Random springs in a harmonic triangular bilayer: the zero-point energy

Atoms of mass 1 on the infinite triangular bilayer (one layer directly above the other) have one displacement x each. A site has 6 in-plane bonds and 1 interlayer bond. A bond costs ½K(x_i − x_j)², with K = 2 (in-plane) and 1 (interlayer). Independently, with probability 1/5, each interlayer bond has its stiffness multiplied by 4.
Bound the quantum ground-state energy per atom, e, with ħ = 1.

Bounds and ranges, including those in percent, are rounded outwards (lower ends down, upper ends up). Gaps and other percentages come from the printed bounds.

Let ξ = 1 or 4 be the factor on an interlayer bond's stiffness, so that ξ_k = ⟨ξᵏ⟩ = 1.6, 4, 13.6, 52. With D the force-constant matrix in mass-weighted coordinates, e = ½ tr √D per atom. This is 1.754338 to 1.754357 if every ξ = 1, and 1.946296 to 1.946323 if every ξ = 4. It is jointly concave in the ξ's and, as a trace norm, jointly convex in their square roots. By Jensen's inequality, the uniform crystal with ξ = 1.6 gives e ≤ 1.7966, and that with ξ = 1.44 = ⟨√ξ⟩² gives e ≥ 1.7855. Raising one ξ lowers D^(−1/2), and with it the slope of e in any other, so e is also concave in the probability. Two pure domains thus give e ≥ 4/5 × 1.754338 + 1/5 × 1.946296 ≥ 1.7927.

At most μ₀ = 1 mode per atom can have ω > 0. The moments μ_k = tr Dᵏ per atom are sums over closed walks on the springs. Staying on one has the weight K(1/m_i + 1/m_j), and stepping to another at the same atom ±K/m. Using one interlayer bond j times brings a factor ξ_j:
μ₁ = 12 + ξ₁ = 13.6
μ₂ = 168 + 24ξ₁ + 2ξ₂ = 214.4
μ₃ = 2496 + 504ξ₁ + 72ξ₂ + 4ξ₃ = 3644.8
μ₄ = 38304 + 9984ξ₁ + 1920ξ₂ + 96ξ₁² + 192ξ₃ + 8ξ₄ = 65231.36

Now 2e sums ω over the modes, and μ_k sums ω²ᵏ. By Hölder's inequality, e ≤ ½√(μ₀μ₁) ≤ 1.8440 and e ≥ ½√(μ₁³/μ₂) ≥ 1.7126. Polynomials that are nonnegative for ω ≥ 0 and have no odd power beyond ω, summed over the modes, do better:
(ω − 3)²(ω − 4)²(ω² + 14ω + 61) = ω⁶ − 62ω⁴ + 2245ω² − 8232ω + 8784 ≥ 0, so 16464e ≤ 8784μ₀ + 2245μ₁ − 62μ₂ + μ₃, or e ≤ 1.8020.
ω(ω − 4)⁴(ω³ + 16ω² + 92.8ω + 204.8) = ω⁸ − 67.2ω⁶ + 1792ω⁴ − 28672ω² + 52428.8ω ≥ 0, so 104857.6e ≥ 28672μ₁ − 1792μ₂ + 67.2μ₃ − μ₄, or e ≥ 1.7684.

Such polynomials with n double roots need the moments up to μ_2n, and the best roots are Gauss nodes. The moments are exact, from an expansion in the fluctuations of ξ with the listed number of terms.
n | μ_2n/μ_(2n−1) | terms | e ≥ | e ≤ | gap/upper bound | seconds from n − 1 to n
2 | 17.9 | 52 | 1.7736 | 1.8009 | 1.5% | 0.003
3 | 19.3 | 214 | 1.7866 | 1.7957 | 0.51% | 0.004
4 | 20.4 | 772 | 1.7902 | 1.7943 | 0.23% | 0.007
5 | 21.2 | 2590 | 1.79155 | 1.79376 | 0.12% | 0.02
6 | 21.8 | 8434 | 1.79217 | 1.79353 | 0.076% | 0.06
8 | 22.6 | 84364 | 1.79274 | 1.79334 | 0.033% | 0.7
10 | 23.0 | 811794 | 1.79295 | 1.79327 | 0.018% | 11
11 | 23.1 | 2495634 | 1.793010 | 1.793248 | 0.013% | 26
In all, 1.793010 ≤ e ≤ 1.793248.

The random mixture lies 0.01% to 0.03% above two pure domains. At other probabilities, with n = 10 or the domains for the lower bound:
probability | μ₁ | μ₂ | e ≥ | e ≤ | excess over domains
0.1 | 13.3 | 204.2 | 1.77357 | 1.77388 | 0.0009% to 0.0196%
0.25 | 13.75 | 219.5 | 1.80262 | 1.80294 | 0.01% to 0.04%
0.5 | 14.5 | 245 | 1.85073 | 1.85107 | 0.02% to 0.05%
0.75 | 15.25 | 270.5 | 1.89853 | 1.89887 | 0.01% to 0.03%
0.9 | 15.7 | 285.8 | 1.92710 (domains) | 1.92742 | at most 0.017%